The zero-point energy of springs on a graph of six sites and six bonds

Each site has a position x and a momentum p = −i∂/∂x. Enclose the lowest eigenvalue E₀ of
  (a) 2H = Σ pᵢ² + x₁² + x₂² + x₃² + x₄² + x₅² + x₆² + (x₁ − x₂)² + (x₂ − x₃)² + (x₂ − x₄)² + (x₃ − x₅)² + (x₄ − x₅)² + (x₄ − x₆)²
  (b) 2H = Σ pᵢ² + 2x₁² + 2x₂² + 2x₃² + 2x₄² + 2x₅² + 2x₆² + (x₁ − x₂)² + (x₂ − x₃)² + (x₂ − x₄)² + (x₃ − x₅)² + (x₄ − x₅)² + (x₄ − x₆)²

Bounds are rounded outwards (lower ones down, upper ones up), and the rounded matrix W has its diagonal lowered where the proof needs it. Percentages come from the rounded numbers as printed.

(a) The potential is xᵀKx/2, with K = [[2, −1, 0, 0, 0, 0], [−1, 4, −1, −1, 0, 0], [0, −1, 3, 0, −1, 0], [0, −1, 0, 4, −1, −1], [0, 0, −1, −1, 3, 0], [0, 0, 0, −1, 0, 2]]. Dropping the springs gives E₀ ≥ 3, and a product of Gaussians gives E₀ ≤ ½Σ√Kᵢᵢ = 2 + √2 + √3 ≤ 5.1463. The exact answer is ½ tr √K, so let W be a rounded, symmetric √K. With A = ∇ + Wx and R = K − W², 2H = A†·A + ΣWᵢᵢ + xᵀRx. If R is diagonally dominant then R ⪰ 0, and ½ tr W is a lower bound. The energy of the state exp(−xᵀWx/2) exceeds that by ¼ tr(RW⁻¹), which is at most (tr R)/(4w) if W ⪰ w > 0.

Take W = [[1.2, −0.3, 0, 0, 0, 0], [−0.3, 1.8, −0.3, −0.3, 0, 0], [0, −0.3, 1.5, 0, −0.3, 0], [0, −0.3, 0, 1.8, −0.3, −0.3], [0, 0, −0.3, −0.3, 1.5, 0], [0, 0, 0, −0.3, 0, 1.2]].
Then R = [[0.47, −0.1, −0.09, −0.09, 0, 0], [−0.1, 0.49, −0.01, 0.08, −0.18, −0.09], [−0.09, −0.01, 0.57, −0.18, −0.1, 0], [−0.09, 0.08, −0.18, 0.49, −0.01, −0.1], [0, −0.18, −0.1, −0.01, 0.57, −0.09], [0, −0.09, 0, −0.1, −0.09, 0.47]], whose diagonal dominates by 0.19, 0.03, 0.19, 0.03, 0.19, 0.19. So E₀ ≥ 4.5. Gershgorin's discs give w = 0.9, and E₀ ≤ 4.5 + 3.06/(4·0.9) = 5.35, which does not improve on the earlier upper bound.

Take W = [[1.32, −0.3, −0.04, −0.02, −0.02, 0], [−0.3, 1.88, −0.28, −0.26, −0.04, −0.02], [−0.04, −0.28, 1.62, −0.04, −0.3, −0.02], [−0.02, −0.26, −0.04, 1.88, −0.28, −0.3], [−0.02, −0.04, −0.3, −0.28, 1.62, −0.04], [0, −0.02, −0.02, −0.3, −0.04, 1.32]].
Then R = [[0.1652, −0.0572, 0.0268, −0.0212, 0.0292, −0.0136], [−0.0572, 0.2276, −0.0548, −0.0568, −0.0236, −0.0212], [0.0268, −0.0548, 0.2036, −0.0236, −0.052, 0.0292], [−0.0212, −0.0568, −0.0236, 0.2276, −0.0548, −0.0572], [0.0292, −0.0236, −0.052, −0.0548, 0.2036, 0.0268], [−0.0136, −0.0212, 0.0292, −0.0572, 0.0268, 0.1652]], whose diagonal dominates by 0.0172, 0.014, 0.0172, 0.014, 0.0172, 0.0172. So E₀ ≥ 4.82. Gershgorin's discs give w = 0.94, and E₀ ≤ 4.82 + 1.1928/(4·0.94) = 4829/940 ≤ 5.1373.

Hence 4.82 ≤ E₀ ≤ 5.1373, a gap of 15% of the upper bound on what the springs add (5.1373 − 3 = 2.1373). Numerically (uncertified) E₀ ≈ 4.9956, so the lower bound has 55% of the slack.

(b) Now K = [[3, −1, 0, 0, 0, 0], [−1, 5, −1, −1, 0, 0], [0, −1, 4, 0, −1, 0], [0, −1, 0, 5, −1, −1], [0, 0, −1, −1, 4, 0], [0, 0, 0, −1, 0, 3]]. Without springs, E₀ ≥ 3√2 ≥ 4.2426, and a product of Gaussians gives E₀ ≤ ½Σ√Kᵢᵢ = 2 + √3 + √5 ≤ 5.9682.

Take W = [[1.6, −0.3, 0, 0, 0, 0], [−0.3, 2, −0.2, −0.2, 0, 0], [0, −0.2, 1.8, 0, −0.3, 0], [0, −0.2, 0, 2, −0.2, −0.3], [0, 0, −0.3, −0.2, 1.8, 0], [0, 0, 0, −0.3, 0, 1.6]].
Then R = [[0.35, 0.08, −0.06, −0.06, 0, 0], [0.08, 0.83, −0.24, −0.2, −0.1, −0.06], [−0.06, −0.24, 0.63, −0.1, 0.08, 0], [−0.06, −0.2, −0.1, 0.83, −0.24, 0.08], [0, −0.1, 0.08, −0.24, 0.63, −0.06], [0, −0.06, 0, 0.08, −0.06, 0.35]], whose diagonal dominates by 0.15, 0.15, 0.15, 0.15, 0.15, 0.15. So E₀ ≥ 5.4. Gershgorin's discs give w = 1.3, and E₀ ≤ 5.4 + 3.62/(4·1.3) = 317/52 ≤ 6.0962, which does not improve on the earlier upper bound.

Take W = [[1.68, −0.26, −0.02, −0.02, 0, 0], [−0.26, 2.16, −0.24, −0.24, −0.02, −0.02], [−0.02, −0.24, 1.94, −0.02, −0.26, 0], [−0.02, −0.24, −0.02, 2.16, −0.24, −0.26], [0, −0.02, −0.26, −0.24, 1.94, −0.02], [0, −0.02, 0, −0.26, −0.02, 1.68]].
Then R = [[0.1092, −0.0112, 0.0096, 0.014, −0.0152, −0.0104], [−0.0112, 0.1508, −0.0312, 0.0168, −0.0384, 0.014], [0.0096, −0.0312, 0.1104, −0.0384, −0.0008, −0.0152], [0.014, 0.0168, −0.0384, 0.1508, −0.0312, −0.0112], [−0.0152, −0.0384, −0.0008, −0.0312, 0.1104, 0.0096], [−0.0104, 0.014, −0.0152, −0.0112, 0.0096, 0.1092]], whose diagonal dominates by 0.0488, 0.0392, 0.0152, 0.0392, 0.0152, 0.0488. So E₀ ≥ 5.78. Gershgorin's discs give w = 1.38, and E₀ ≤ 5.78 + 0.7408/(4·1.38) ≤ 5.9143.

Hence 5.78 ≤ E₀ ≤ 5.9143, a gap of 8.0% of the upper bound on what the springs add (5.9143 − 4.2426 = 1.6717). Numerically E₀ ≈ 5.8754, so the lower bound has 71% of the slack.